Single positivity conditions for spinless fermions on a graph of six sites and eight bonds

The c are fermion operators, and n = c†c. There are N particles. Enclose the lowest eigenvalue E₀ of
  (a) H = 6n₁n₂ + 6n₂n₃ + 6n₂n₄ + 6n₂n₅ + 6n₂n₆ + 6n₄n₅ + 6n₄n₆ + 6n₅n₆ + (c†₁c₂ + c†₂c₃ − c†₂c₄ − c†₂c₅ − c†₂c₆ + c†₄c₅ + c†₄c₆ + c†₅c₆ + h.c.); N = 3
  (b) H = 4n₁n₂ + 4n₂n₃ + 6n₂n₄ + 6n₂n₅ + 6n₂n₆ + 4n₄n₅ + 4n₄n₆ + 4n₅n₆ + (c†₁c₂ + c†₂c₃ − c†₂c₄ − c†₂c₅ − c†₂c₆ + c†₄c₅ + c†₄c₆ + c†₅c₆ + h.c.); N = 4

Bounds are rounded outwards (lower ones down, upper ones up). Percentages come from the rounded numbers as printed.

(a) H is unchanged by complex conjugation and the site permutations (4 5 6), (1 3) and (4 5). Average the ground state over the group that these generate, and write ≃ between operators that then have equal means. Then H ≃ 4c†₁c₂ − 6c†₂c₄ + 6c†₄c₅ + 12n₁n₂ + 18n₂n₄ + 18n₄n₅. The aim is to write this as a constant plus positive multiples of operators P with ⟨P⟩ ≥ 0. Below, |A|² is A†A. The standard conditions D, Q and G are A†A for A made of cc, c†c† and c†c, while T1 and T2 are A†A + AA† for ccc and c†cc.

With inequalities on single sites and bonds, the operators are
  P₁ = n₁n₂ (D)
  P₂ = (1 − n₁)(1 − n₂) = 1 − n₁ − n₂ + n₁n₂ (Q)
  P₃ = |n₁(1 − n₂) + c†₁c₂|² = n₁ + n₂ − 2n₁n₂ + (c†₁c₂ + h.c.) ≃ n₁ + n₂ + 2c†₁c₂ − 2n₁n₂
  P₄ = n₂n₄ (D)
  P₅ = (1 − n₂)(1 − n₄) = 1 − n₂ − n₄ + n₂n₄ (Q)
  P₆ = |n₂(1 − n₄) − c†₂c₄|² = n₂ + n₄ − 2n₂n₄ − (c†₂c₄ + h.c.) ≃ n₂ + n₄ − 2c†₂c₄ − 2n₂n₄
  P₇ = n₄n₅ (D)
  P₈ = (1 − n₄)(1 − n₅) = 1 − n₄ − n₅ + n₄n₅ ≃ 1 − 2n₄ + n₄n₅ (Q)
  P₉ = |n₄(1 − n₅) + c†₄c₅|² = n₄ + n₅ − 2n₄n₅ + (c†₄c₅ + h.c.) ≃ 2n₄ + 2c†₄c₅ − 2n₄n₅
Then H ≃ 14P₁ + 2P₂ + 2P₃ + 21P₄ + 3P₅ + 3P₆ + 21P₇ + 3P₈ + 3P₉ − 8, so E₀ ≥ −8.

Allowing triangles and tetrahedra too, the new operators are
  P₁₀ = Σn − 3 ≃ −3 + 2n₁ + n₂ + 3n₄ (mean 0)
  P₁₁ = |n₁(1 − n₂) + 5c†₁c₂|² = n₁ + 25n₂ − 26n₁n₂ + (5c†₁c₂ + h.c.) ≃ n₁ + 25n₂ + 10c†₁c₂ − 26n₁n₂
  P₁₂ = |c₂ − c₄ − c₅ − c₆|² = n₂ + n₄ + n₅ + n₆ − (c†₂c₄ + c†₂c₅ + c†₂c₆ − c†₄c₅ − c†₄c₆ − c†₅c₆ + h.c.) ≃ n₂ + 3n₄ − 6c†₂c₄ + 6c†₄c₅
  P₁₃ = (n₂ + n₄ + n₅ + n₆ − 1)(n₂ + n₄ + n₅ + n₆ − 2) = 2 − 2n₂ − 2n₄ − 2n₅ − 2n₆ + 2n₂n₄ + 2n₂n₅ + 2n₂n₆ + 2n₄n₅ + 2n₄n₆ + 2n₅n₆ ≃ 2 − 2n₂ − 6n₄ + 6n₂n₄ + 6n₄n₅ (consecutive integers)
Then 10H ≃ 124P₁ + 100P₂ + 6P₄ + 6P₇ + 48P₁₀ + 4P₁₁ + 10P₁₂ + 29P₁₃ − 14, so E₀ ≥ −7/5 = −1.4.

For an upper bound, take the product (unnormalized; a ket lists its sites' occupations, and its own creation operators stand in the order of those sites):
  |110⟩ − 7|101⟩ + |011⟩ on sites 1, 2 and 3, with ⟨c†₁c₂⟩ = ⟨c†₂c₃⟩ = −7/51, ⟨n₁n₂⟩ = ⟨n₂n₃⟩ = 1/51, ⟨n₂⟩ = 2/51
  |100⟩ − |010⟩ on sites 4, 5 and 6, with ⟨c†₄c₅⟩ = −1/2, ⟨c†₄c₆⟩ = ⟨c†₅c₆⟩ = ⟨n₆⟩ = ⟨n₄n₅⟩ = ⟨n₄n₆⟩ = ⟨n₅n₆⟩ = 0, ⟨n₄⟩ = ⟨n₅⟩ = 1/2
The blocks are created one after another. Between two of them, hopping has mean 0, and densities are independent. This gives 4·(−7/51) + 2·(−1/2) = −79/51 from the hopping and 12·(1/51) + 12·(2/51)·(1/2) = 8/17 from the interaction. So ⟨H⟩ = −55/51 ≤ −1.0784.

Hence −1.4 ≤ E₀ ≤ −1.0784, a gap of 21% of the energy that the trial state gains by hopping (1.549). Numerically (uncertified) E₀ ≈ −1.1695, so the lower bound has 72% of the slack.

(b) Average as before. Then H ≃ 4c†₁c₂ − 6c†₂c₄ + 6c†₄c₅ + 8n₁n₂ + 18n₂n₄ + 12n₄n₅.

With inequalities on single sites and bonds, the operators are
  P₁ = Σn − 4 ≃ −4 + 2n₁ + n₂ + 3n₄ (mean 0)
  P₂ = (1 − n₁)(1 − n₂) = 1 − n₁ − n₂ + n₁n₂ (Q)
  P₃ = |n₁(1 − n₂) + 5c†₁c₂|² = n₁ + 25n₂ − 26n₁n₂ + (5c†₁c₂ + h.c.) ≃ n₁ + 25n₂ + 10c†₁c₂ − 26n₁n₂
  P₄ = n₂n₄ (D)
  P₅ = (1 − n₂)(1 − n₄) = 1 − n₂ − n₄ + n₂n₄ (Q)
  P₆ = |n₂(1 − n₄) − c†₂c₄|² = n₂ + n₄ − 2n₂n₄ − (c†₂c₄ + h.c.) ≃ n₂ + n₄ − 2c†₂c₄ − 2n₂n₄
  P₇ = n₄n₅ (D)
  P₈ = (1 − n₄)(1 − n₅) = 1 − n₄ − n₅ + n₄n₅ ≃ 1 − 2n₄ + n₄n₅ (Q)
  P₉ = |n₄(1 − n₅) + c†₄c₅|² = n₄ + n₅ − 2n₄n₅ + (c†₄c₅ + h.c.) ≃ 2n₄ + 2c†₄c₅ − 2n₄n₅
Then 5H ≃ 45P₁ + 92P₂ + 2P₃ + 102P₄ + 18P₅ + 15P₆ + 9P₇ + 81P₈ + 15P₉ − 11, so E₀ ≥ −11/5 = −2.2.

Allowing triangles and tetrahedra too, the new operators are
  P₁₀ = n₁n₂ (D)
  P₁₁ = n₂n₄n₅ + (1 − n₂)(1 − n₄)(1 − n₅) = 1 − n₂ − n₄ − n₅ + n₂n₄ + n₂n₅ + n₄n₅ ≃ 1 − n₂ − 2n₄ + 2n₂n₄ + n₄n₅ (T1)
  P₁₂ = |c₂ − c₄ − c₅ − c₆|² = n₂ + n₄ + n₅ + n₆ − (c†₂c₄ + c†₂c₅ + c†₂c₆ − c†₄c₅ − c†₄c₆ − c†₅c₆ + h.c.) ≃ n₂ + 3n₄ − 6c†₂c₄ + 6c†₄c₅
  P₁₃ = (n₂ + n₄ + n₅ + n₆ − 1)(n₂ + n₄ + n₅ + n₆ − 2) = 2 − 2n₂ − 2n₄ − 2n₅ − 2n₆ + 2n₂n₄ + 2n₂n₅ + 2n₂n₆ + 2n₄n₅ + 2n₄n₆ + 2n₅n₆ ≃ 2 − 2n₂ − 6n₄ + 6n₂n₄ + 6n₄n₅ (consecutive integers)
Then 5H ≃ 21P₁ + 44P₂ + 2P₃ + 12P₄ + 48P₁₀ + 18P₁₁ + 5P₁₂ + 7P₁₃ + 8, so E₀ ≥ 8/5 = 1.6.

For an upper bound, take the state:
  |101110⟩ − |101101⟩ + |101011⟩ on sites 1, 2, 3, 4, 5 and 6, with ⟨c†₁c₂⟩ = ⟨c†₂c₃⟩ = ⟨c†₂c₄⟩ = ⟨c†₂c₅⟩ = ⟨c†₂c₆⟩ = ⟨n₁n₂⟩ = ⟨n₂n₃⟩ = ⟨n₂n₄⟩ = ⟨n₂n₅⟩ = ⟨n₂n₆⟩ = 0, ⟨c†₄c₅⟩ = ⟨c†₄c₆⟩ = ⟨c†₅c₆⟩ = −1/3, ⟨n₄n₅⟩ = ⟨n₄n₆⟩ = ⟨n₅n₆⟩ = 1/3
This gives 6·(−1/3) = −2 from the hopping and 12·(1/3) = 4 from the interaction. So ⟨H⟩ = 2.

Hence 1.6 ≤ E₀ ≤ 2, a gap of 20% of the energy that the trial state gains by hopping (2). Numerically E₀ ≈ 1.8737, so the lower bound has 68% of the slack.